13 repelling beads joined by 21 springs

Classical beads a to m move in a plane. Each of the springs ab, ai, al, am, bc, bm, cd, ck, de, dj, dl, ef, ej, fg, fm, gh, gk, gl, hi, hk, ij has the energy r²/2, and each of the 78 pairs of beads adds −ln r, r being their distance. Springs can cross. Enclose the lowest energy E₀.

Bounds are rounded outwards (lower ones down, upper ones up), the best c down, and energies in other dimensions up. Unless stated otherwise, gaps come from the printed bounds.

For any w > 0, −ln r ≥ m(w) − wr²/2 with m = (1 + ln w)/2, and equality at w = 1/r². Giving each pair a weight w leaves Σ m(w) plus a quadratic form in the positions, with the matrix Ω = L − L(w), where L is the springs' graph Laplacian and L(w) that of the weights. So Ω ⪰ 0 proves E₀ ≥ Σ m(w).

Equal weights. The degrees are 4, 3, 3, 4, 3, 3, 4, 3, 3, 3, 3, 3, 3, and det(λ − L) = λ(λ − 4)²(λ² − 8λ + 13)(λ⁴ − 13λ³ + 57λ² − 97λ + 55)². Its lowest nonzero root, 1.23276, must cover the eigenvalue 13w of L(w), so w = 0.09482 (rounded down) and E₀ ≥ −52.88.

Paths. There are 21, 39, 18 pairs at graph distances D = 1, 2, 3. Try w = c/D². By Cauchy–Schwarz a pair's r² is at most D times the sum of r² along a shortest path, so it loads each spring there by c/D, shared equally among such paths. The loads, divided by c, are
ai cd fg: 1 + 5/2 + (10/3)/3 = 4.6111
bc ck ef fm hi ij: 1 + 4/2 + (11/3)/3 = 4.2222
al dl gl: 1 + 5/2 + (4/3)/3 = 3.9444
ab am de dj gh gk: 1 + 3/2 + 2/3 = 3.1667
bm ej hk: 1 + 2/2 + 2/3 = 2.6667
Loads up to 1 keep Ω ⪰ 0, so c ≈ 0.2169. The unrounded c gives m ≈ −0.2642, −0.9574, −1.3628 and E₀ ≥ −67.42. Testing Ω directly allows c = 0.3599, for −47.67.

Free weights. E is convex in the Gram matrix of the beads, so its minimum in 12 dimensions is easy to find, and its unrounded distances give the best w, here rounded down.
pairs | D | r | w | m | r in 2D
ab am de dj gh gk | 1 | 1.600 | 0.39 | 0.0292 | 1.53
ai cd fg | 1 | 2.435 | 0.168 | −0.3919 | 3.16
al dl gl | 1 | 1.816 | 0.303 | −0.0970 | 1.31
bc ck ef fm hi ij | 1 | 2.161 | 0.214 | −0.2709 | 1.94
bm ej hk | 1 | 1.522 | 0.431 | 0.0792 | 1.46
ac af cg df di gi | 2 | 2.496 | 0.16 | −0.4163 | 1.64
ad ag dg | 2 | 2.784 | 0.128 | −0.5279 | 2.28
ah aj bd dk eg gm | 2 | 3.424 | 0.0853 | −0.7308 | 3.80
bf ch cm ei fj ik | 2 | 3.081 | 0.105 | −0.6269 | 2.90
bi ce cj fh fk im | 2 | 3.727 | 0.0719 | −0.8162 | 4.56
bk em hj | 2 | 3.702 | 0.0729 | −0.8093 | 3.87
bl el hl jl kl lm | 2 | 2.753 | 0.131 | −0.5163 | 2.75
cl fl il | 2 | 2.237 | 0.199 | −0.3072 | 1.84
ae ak bg dh dm gj | 3 | 3.461 | 0.0834 | −0.7421 | 3.34
be bh eh jk jm km | 3 | 4.242 | 0.0555 | −0.9457 | 4.77
bj ek hm | 3 | 4.469 | 0.05 | −0.9979 | 5.33
cf ci fi | 3 | 3.172 | 0.0994 | −0.6543 | 3.19
Ω has the diagonal 1.836, 1.255, 1.332, 1.836, 1.255, 1.332, 1.836, 1.255, 1.332, 1.255, 1.255, 0.708, 1.255, and exact elimination finds only the positive pivots 1.84, 1.05, 0.808, 1.11, 0.989, 0.676, 0.461, 0.07, 0.01, 0.005, 0.005, 0.004. So E₀ ≥ −41.34. Weights of 14 digits (<0.01 s) give −41.25, and with the best of 150 descents in 2D,
−41.25 ≤ E₀ ≤ −38.94.

Relative to the spring energy, which the virial theorem fixes at 39, the gap is 36% with equal weights, 73% with paths, 22% with the best c and 5.9% with free weights. The relaxed optimum spans 5 dimensions (numerically), with Σx² = 20.9, 20.9, 6.01, 6.01, 1.65 along its principal axes. The trial has Σx² = 30.4, 30.4. Of the gap, from unrounded values, 5.6% is the quadratic form Ω, and the tangents lose 94.4%, led by the rows of ac (35.1%), bi (12.1%) and al (11.1%). The best energies found in 1D (−17.67) and in 3D (−40.23) obey the same bound.